Quantum free energy of an octic well at T = 1/3

With ħ and Boltzmann's constant 1, H = p²/2 + V on the whole line, and V = (1/4)x⁸ + x⁴ + (1/2)x². Bound F = −T ln Z, where Z = tr e^(−H/T).

Bounds are rounded outwards (lower ones down, upper ones up), and the gaps between them come from the printed numbers, unless stated otherwise.

Take a Gaussian state centred at 0 with variances 11/50 in x and 8/7 in p. By Wick, ⟨x⁸⟩ ≈ 0.24597, ⟨x⁴⟩ ≈ 0.1452 and ⟨x²⟩ ≈ 0.2200, so ⟨H⟩ ≈ 0.57143 + 0.06149 + 0.14520 + 0.11000 ≈ 0.88812. The variances' product is (n + ½)² = 44/175, and that Bose occupation n gives the entropy S = (n + 1)ln(n + 1) − n ln n ≈ 0.01077. Any state has ⟨H⟩ − TS ≥ F (Gibbs–Bogoliubov), so F ≤ 0.8846.

Oscillator states |n⟩ of frequency 7/3 have ⟨H⟩ ≈ 0.03690n⁴ + 0.07380n³ + 0.4600n² + 1.804n + 0.8836, whose lowest values are 0.884, 3.258, 7.512, 15.417, 29.629. By Peierls's inequality their Boltzmann factors sum to at most Z, so all those with n ≤ 39 together give F ≤ 0.8834.

From below, V = (65/54)x² − 13/108 + P with P = ((1/4)x⁴ + (1/6)x² + 13/12)(x² − 1/3)² ≥ 0. Dropping P lowers every level, and leaves a harmonic well with floor −13/108 and ω² = 65/27. The floor plus T ln(2 sinh(ω/2T)), about −0.1204 + 0.7726, gives F ≥ 0.6522.

Golden–Thompson, tr e^(A+B) ≤ tr e^A e^B, puts F above its classical value: Z ≤ √(T/2π) ∫e^(−V/T). The first factor is 0.2303, and interval arithmetic puts the integral at most 1.064, so F ≥ 0.4687. Keeping ω²x²/2 with the kinetic energy, for ω = 7/4, Mehler's kernel gives Z ≤ √(ω/(2π sinh(ω/T))) ∫exp((κx² − V)/T) with κ = ω²/2 − Tω tanh(ω/2T) ≈ 0.9540. The first factor is 0.05407, and with κ unrounded the integral is at most 1.8018, so F ≥ 0.7762.

Jensen's inequality for paths about their centroid (Feynman–Hibbs) smears V with variance 1/(12T) = 1/4 into (1/4)x⁸ + (7/4)x⁶ + (137/32)x⁴ + (233/64)x² + 425/1024. The same formula then bounds Z from below, with an integral of at least 0.1449, so F ≤ 1.1334. Binding paths to their centroid with frequency ω = 7/3 (Feynman–Kleinert) cuts the variance to v = (T/ω²)(u coth u − 1) ≈ 0.15345, where u = ω/2T, and adds T ln(sinh u/u) − ω²v/2 ≈ 0.100. The potential is then about 0.25x⁸ + 1.074x⁶ + 2.236x⁴ + 1.800x² + 0.2619. Unrounded, it gives an integral of at least 0.3097, so F ≤ 0.8802.

Another split, picked for its gap in a larger basis, is V = (7/2)x² − 7/4 + P with P = ((1/4)x⁴ + (1/2)x² + 7/4)(x² − 1)². Now keep P, and let Π project on the harmonic well's lowest states. The levels of ΠHΠ bound F from above. Replacing P by the smaller PΠ(ΠPΠ)⁻¹ΠP (Bazley–Fox) bounds it from below, and changes only finitely many harmonic levels, so the rest sum exactly. Gaps are relative to the estimated mean energy above V's minimum, Δ ≈ 0.859.
states | F ≥ | F ≤ | gap/Δ | time
2 | 0.842 | 0.897 | 6.4% | <0.01 s
4 | 0.846 | 0.880 | 4.0% | <0.01 s
6 | 0.8519 | 0.8564 | 0.52% | <0.01 s
8 | 0.8545 | 0.8562 | 0.20% | <0.01 s
12 | 0.85469 | 0.85488 | 0.022% | <0.01 s
16 | 0.854799 | 0.854836 | 0.0043% | <0.01 s
24 | 0.8548085 | 0.8548121 | 0.00042% | <0.01 s
With 12 states the first levels lie in [0.8552, 0.8555], [3.000, 3.002], [5.904, 5.915], [9.41, 9.46], [13.47, 13.68]. With the first split, 12 states would leave an unrounded gap of 0.40% of Δ.

These are the bounds on F over a range of temperatures, with each simple method's parameters chosen anew.
T | harmonic: F ≥ | classical: F ≥ | Mehler: F ≥ | 24 states | Gaussian: F ≤ | Peierls: F ≤ | Hibbs: F ≤ | Kleinert: F ≤
4/3 | 0.205 | 0.378 | 0.524 | [0.585, 0.586] | 0.667 | 0.651 | 0.605 | 0.597
2/3 | 0.586 | 0.555 | 0.767 | [0.828, 0.829] | 0.865 | 0.866 | 0.886 | 0.848
1/3 | 0.652 | 0.468 | 0.776 | [0.854, 0.855] | 0.885 | 0.884 | 1.134 | 0.881
1/6 | 0.655 | 0.333 | 0.756 | [0.855, 0.856] | 0.885 | 0.884 | 3.233 | 0.884
1/12 | 0.655 | 0.218 | 0.732 | [0.855, 0.856] | 0.885 | 0.884 | 30.183 | 0.884